Can H₈⁷⁺ as a piece of the simple cubic lattice hold together at any size?

Nuclei 1–8, each of charge 1, are fixed at (0,1,1), (1,0,1), (1,1,1), (1,2,1), (2,1,0), (2,1,1), (2,1,2) and (3,1,1), in units of a. An electron in ℝ³, at distances r₁, …, r₈ from them, has H = −½Δ − 1/r₁ − … − 1/r₈ in atomic units. Does its ground energy E(a), plus the nuclear repulsion, ever fall below hydrogen's −0.5? If the charges are multiplied by t, below which t* does some size fall under the scaled atom's −0.5t²?

Bounds are rounded outwards (lower ones down, upper ones up), with coefficients of −1/a² rounded up and sizes after "up to" rounded down. The gap comes from the printed bounds.

The point group D₂d makes the sites within {1,8}, {2,4,5,7} and {3,6} equivalent. The repulsion is u/a with u = 7/1 + 8/1.41 + 4/1.73 + 4/2 + 4/2.24 + 1/3, which with exact distances is between 19 and 19.1. So H₈⁷⁺ can be bound only where B = a(−0.5 − E) exceeds u.

Large a. For any vector field F, ‖∇ψ + Fψ‖² ≥ 0 shows that E is above the least value of W = potential + ½div F − ½F². Take F radial, of size Z(1 − r²/(0.5a)²), within 0.5a of each nucleus Z, and zero elsewhere. There the other charges Z′, at distances xa, attract by at most Φ/a + Gr/a², with Φ = Σ Z′/x and G = Σ Z′/(x(x − 0.5)). So W ≥ −Z²/2 − Φ/a − Gr/a² + (Z²r²/2 − 2Zr)/(0.5a)². Minimizing over r leaves −Z²/2 − Φ/a − (2 + 0.25G/Z)²/(0.5a²). Outside, W is harmonic, and it jumps up on leaving a sphere, so it is no lower. With exact distances and Φ and G rounded up, E is above the least of these:
site 1: Φ = 1/1 + 2/1.41 + 1/2 + 2/2.24 + 1/3 ≈ 4.15 and G = 1/(1×0.5) + 2/(1.41×0.914) + 1/(2×1.5) + 2/(2.24×1.74) + 1/(3×2.5) ≈ 4.53, giving −0.5 − 4.15/a − 19.7/a²;
site 2: Φ = 1/1 + 2/1.41 + 2/1.73 + 1/2 + 1/2.24 ≈ 4.52 and G = 1/(1×0.5) + 2/(1.41×0.914) + 2/(1.73×1.23) + 1/(2×1.5) + 1/(2.24×1.74) ≈ 5.08, giving −0.5 − 4.52/a − 21.4/a²;
site 3: Φ = 4/1 + 2/1.41 + 1/2 ≈ 5.92 and G = 4/(1×0.5) + 2/(1.41×0.914) + 1/(2×1.5) ≈ 9.89, giving −0.5 − 5.92/a − 40.1/a².

Small a. E rises with a (Lieb–Simon) from the united atom's −32, so B ≤ u up to a = 19/31.5 ≥ 0.6. Birman–Schwinger floors carry that on. They keep 2 shells of Sturmians a site, and overstate the attraction by giving all later shells the next one's strength, 1/3:
E(0.6) ≥ −9.36 covers a ≤ 19/8.86, so up to 2.1.
E(2.1) ≥ −5.61 covers a ≤ 19/5.11, so up to 3.7.
From 3.7 on, the large-a formula gives B ≤ 16.8 ≤ 19. So no size of this H₈⁷⁺ is bound. With 1 shell the steps only get to 1.9. It takes 2 steps with 2 shells (30 ms) and 2 steps with 3 shells (30 ms).

Charges times t, at size a/t, have t² times the energy and t³ times the repulsion, so t* = sup B/u. (Below it the cluster beats one atom and bare nuclei, though it may still break up in other ways.) The floors below use 13 shells, or where starred Neumann bracketing with a sphere around each nucleus. Between rows E rises, and a²E lies above its chord, being a minimum of functions linear in a. That gives a ceiling on B throughout the stretch from the row before. The last column, from Gaussians, is uncertified.
a | E ≥ | B ≤ | B ≤, throughout | B ≈
0.5 | −10.27 | 4.89 | 5.14 | 4.88
1 | −6.192 | 5.70 | 5.70 | 5.69
1.5 | −4.498 | 6.00 | 6.00 | 5.99
2 | −3.563 | 6.13 | 6.13 | 6.12
2.5 | −2.970 | 6.18 | 6.18 | 6.16
3 | −2.560 | 6.18 | 6.19 | 6.17
4 | −2.037 | 6.15 | 6.21 | 6.11
5 | −1.726 | 6.13 | 6.17 | 6.04
6 | −1.528 | 6.17 | 6.18 | 5.99
8 | −1.310 | 6.48 | 6.49 | 5.93
10 | −1.208 | 7.08 | 7.08 | 5.92
12 | −1.160 | 7.92 | 7.92 | 5.92
15 | −1.049* | 8.24 | 8.24 | 5.91
20 | −0.8882* | 7.77 | 8.25 | 5.91
Beyond 20, the large-a formula gives B ≤ 7.93. At a = 2.5 a Sturmian trial function has E ≤ −2.96, so B reaches 6.15. The ceiling 8.25 comes from 15 ≤ a ≤ 20, where B is really about 5.91, so most of the slack there is in the floors. So 6.15/19.1 ≤ t* ≤ 8.25/19, or t* is in [0.321, 0.435], a gap of 36% of the lower end.